Bottom of the lowest band, from local energies, in an oblique lattice with plane group p1

A particle in the infinite continuum has H = −∇² + V, where

V = −2 C₁ − C₂ − C₃
C₁ = sin x
C₂ = cos y
C₃ = cos(x − y)

The coordinates are the phases bᵢ·r of the cell's reciprocal basis, so ∇² = ∂x² + 0.5∂x∂y + 2∂y², with energies in units of ħ²b₁²/2m. Reciprocal vectors G = (h, j) have integer entries, and |G|² = h² + 0.5hj + 2j². Bound the least energy E₀, which is measured from V's mean.

Bounds are rounded outwards (lower ones down, upper ones up). Percentages come from the printed numbers.

Term by term V ≥ −(2×1 + 1×1 + 1×1) = −4, and subdividing the cell proves V ≥ v = −3.53. To improve on E₀ ≥ −3.53, write H = (∇ + ∇S)†·(∇ + ∇S) + ε, with S real and periodic. Here ε = V + ∇²S − |∇S|² is the local energy of exp(−S). The first term is nonnegative and annihilates exp(−S), so min ε ≤ E₀ ≤ max ε (Barta).

Build S from C₁, C₂ and C₃. Each symmetrized wave C below has −∇²C = tC, so its coefficient in ∇Cᵢ·∇Cⱼ is that in CᵢCⱼ times (tᵢ + tⱼ − t)/2.

wave | t | size at most
C₁ | 1 | 1
C₂ | 2 | 1
C₃ | 2.5 | 1
C₄ = cos x | 1 | 1
C₅ = sin y | 2 | 1
C₆ = sin(x − y) | 2.5 | 1
C₇ = sin(x + y) | 3.5 | 1
C₈ = cos 2x | 4 | 1
C₉ = sin(2x − y) | 5 | 1
C₁₀ = cos(x − 2y) | 8 | 1
C₁₁ = cos 2y | 8 | 1
C₁₂ = cos(2x − 2y) | 10 | 1

C₁² = 1/2 − (1/2) C₈, so |∇C₁|² = 1/2 + (1/2) C₈
C₁C₂ = (1/2) C₆ + (1/2) C₇, so ∇C₁·∇C₂ = (1/8) C₆ − (1/8) C₇
C₁C₃ = (1/2) C₅ + (1/2) C₉, so ∇C₁·∇C₃ = (3/8) C₅ − (3/8) C₉
C₂² = 1/2 + (1/2) C₁₁, so |∇C₂|² = 1 − C₁₁
C₂C₃ = (1/2) C₄ + (1/2) C₁₀, so ∇C₂·∇C₃ = (7/8) C₄ − (7/8) C₁₀
C₃² = 1/2 + (1/2) C₁₂, so |∇C₃|² = 5/4 − (5/4) C₁₂

For S = s₁C₁ + s₂C₂ + s₃C₃, ε has mean −0.5 s₁² − s₂² − 1.25 s₃², and its terms include C₁ times −2 − s₁, C₂ times −1 − 2 s₂ and C₃ times −1 − 2.5 s₃.

The coefficients −2, −0.5 and −0.4 would make ∇²S cancel V. Tuned for a term-by-term estimate, S = −0.25 C₁ − 0.25 C₂ − 0.25 C₃ gives
ε = −0.171875 − 1.75 C₁ − 0.5 C₂ − 0.375 C₃ − 0.109375 C₄ − 0.046875 C₅ − 0.015625 C₆ + 0.015625 C₇ − 0.03125 C₈ + 0.046875 C₉ + 0.109375 C₁₀ + 0.0625 C₁₁ + 0.078125 C₁₂.
The waves add up to at most 3.141 in size, so E₀ ≥ −3.32.

Tuned for the true minimum, S = −0.74 C₁ − 0.27 C₂ − 0.27 C₃ gives
ε = −0.437825 − 1.26 C₁ − 0.46 C₂ − 0.325 C₃ − 0.127575 C₄ − 0.14985 C₅ − 0.04995 C₆ + 0.04995 C₇ − 0.2738 C₈ + 0.14985 C₉ + 0.127575 C₁₀ + 0.0729 C₁₁ + 0.091125 C₁₂.
At (π/2, 0), ε ≈ −1.90, and subdivision proves −1.92 ≤ ε ≤ 1.9 everywhere.

Since min ε is concave in S, it can be maximized numerically, and then proved by subdivision. The listed waves join S in order of their terms' sizes in the last ε above. The shortfall is measured from the upper end of −1.4965 ≤ E₀ ≤ −1.4964, which Ritz's method and a Schur complement give in 433 fully symmetric functions (the ground state is positive, so it has that symmetry).

waves in S | rounded coefficients of C₁, C₂, C₃ | E₀ ≥ | relative shortfall | time
C₁, C₂ and C₃ | −0.74, −0.27, −0.27 | −1.92 | 28% | 57 ms
+ C₅, C₈ | −1.1, −0.33, −0.22 | −1.77 | 18% | 53 ms
+ C₄, C₉, C₁₀ | −1.1, −0.38, −0.26 | −1.71 | 14% | 60 ms
+ C₆, C₇, C₁₁, C₁₂ | −1.0, −0.37, −0.29 | −1.60 | 6.9% | 0.1 s
+ 12 more from the previous row's ε | −1.1, −0.37, −0.35 | −1.555 | 3.9% | 0.2 s
+ 24 more from the previous row's ε | −1.2, −0.39, −0.37 | −1.522 | 1.7% | 0.6 s

The dual of the first row minimizes the energy over densities subject only to the uncertainty relation ⟨−∇²⟩ ≥ (1/4) ⟨C₁⟩²/⟨1/2 + (1/2) C₈⟩ and those for other mixtures of C₁, C₂ and C₃. These means are uncertified:

mean of | relaxed density | ground state
C₁ | 0.73 | 0.74
C₂ | 0.44 | 0.41
C₃ | 0.59 | 0.37
−∇² | 0.59 | 0.76

Second-order perturbation theory gives −2²×(1/2)/1 − 1²×(1/2)/2 − 1²×(1/2)/2.5 ≈ −2.450, which is provably too low, by about 64% of |E₀|.